Random isotopes in a harmonic fcc lattice: the zero-point energy

Atoms of mass 1 (A) and 1/2 (B) on an infinite fcc lattice with A atoms at the corners of cubes and B atoms on their faces move in three dimensions. A spring along the unit vector d costs ½K(d·(x_i − x_j))², with K = 1 to first neighbours (6 springs per atom). Independently, with probability 1/2, each A atom has its mass multiplied by 1/2.
Bound the quantum ground-state energy per atom, e, with ħ = 1.

Bounds and ranges, including those in percent, are rounded outwards (lower ends down, upper ends up). Gaps and other percentages come from the printed bounds.

Let ξ = 1 or 2 be the factor on an A atom's inverse mass, so that ξ_k = ⟨ξᵏ⟩ = 3/2, 5/2, 9/2, 17/2. With D the force-constant matrix in mass-weighted coordinates, e = ½ tr √D per atom. This is 3.792347 to 3.793373 if every ξ = 1, and 4.089976 to 4.090792 if every ξ = 2. It is jointly concave in the ξ's and, as a trace norm, jointly convex in their square roots. By Jensen's inequality, the uniform crystal with ξ = 3/2 gives e ≤ 3.95419, and that with ξ = 1.457 ≤ ⟨√ξ⟩² gives e ≥ 3.94061. With Φ the force constants, D has the spectrum of D′ = √Φ M⁻¹ √Φ, which is linear in the ξ's. Raising one ξ lowers D′^(−1/2), and with it the slope of e in any other, so e is also concave in the probability. Two pure domains thus give e ≥ 1/2 × 3.792347 + 1/2 × 4.089976 ≥ 3.94116.

At most μ₀ = 3 modes per atom can have ω > 0. The moments μ_k = tr Dᵏ per atom are sums over closed walks on the atoms. Staying has the matrix weight Σ K ddᵀ/m, and stepping along a spring −K ddᵀ/m. Using one A atom j times brings a factor ξ_j:
μ₁ = 18 + 3ξ₁ = 45/2
μ₂ = 168 + 12ξ₁ + 12ξ₂ = 216
μ₃ = 1740 + 162ξ₁ + 72ξ₂ + 48ξ₃ = 2379
μ₄ = 19296 + 2184ξ₁ + 960ξ₂ + 24ξ₁² + 384ξ₃ + 192ξ₄ = 28386

Now 2e sums ω over the modes, and μ_k sums ω²ᵏ. By Hölder's inequality, e ≤ ½√(μ₀μ₁) ≤ 4.1080 and e ≥ ½√(μ₁³/μ₂) ≥ 3.6309. Polynomials that are nonnegative for ω ≥ 0 and have no odd power beyond ω, summed over the modes, do better:
(ω − 2)²(ω − 4)²(ω² + 12ω + 44) = ω⁶ − 48ω⁴ + 1200ω² − 3456ω + 2816 ≥ 0, so 6912e ≤ 2816μ₀ + 1200μ₁ − 48μ₂ + μ₃, or e ≤ 3.9727.
ω(ω − 3)⁴(ω³ + 12ω² + 52.2ω + 86.4) = ω⁸ − 37.8ω⁶ + 567ω⁴ − 5103ω² + 6998.4ω ≥ 0, so 13996.8e ≥ 5103μ₁ − 567μ₂ + 37.8μ₃ − μ₄, or e ≥ 3.8498.

Such polynomials with n double roots need the moments up to μ_2n, and the best roots are Gauss nodes. The moments are exact, from an expansion in the fluctuations of ξ with the listed number of terms.
n | μ_2n/μ_(2n−1) | terms | e ≥ | e ≤ | gap/upper bound | seconds from n − 1 to n
2 | 11.9 | 4848 | 3.881 | 3.962 | 2.0% | 0.02
3 | 12.9 | 27432 | 3.9225 | 3.9471 | 0.62% | 0.1
4 | 13.4 | 126444 | 3.9340 | 3.9440 | 0.25% | 0.5
5 | 13.7 | 545172 | 3.9381 | 3.9429 | 0.12% | 2
6 | 13.9 | 2287740 | 3.93980 | 3.94242 | 0.066% | 9
The moments haven't caught up with the lower bound from uniform crystals, and 3.94116 ≤ e ≤ 3.94242.

The random mixture lies at most 0.032% above two pure domains. At other probabilities, with n = 5 or the domains for the lower bound:
probability | μ₁ | μ₂ | e ≥ | e ≤ | excess over domains
0.1 | 21.3 | 196.8 | 3.82210 (domains) | 3.82396 | at most 0.049%
0.25 | 21.75 | 204 | 3.86675 (domains) | 3.86855 | at most 0.047%
0.75 | 23.25 | 228 | 4.01556 (domains) | 4.01716 | at most 0.040%
0.9 | 23.7 | 235.2 | 4.06021 (domains) | 4.06174 | at most 0.038%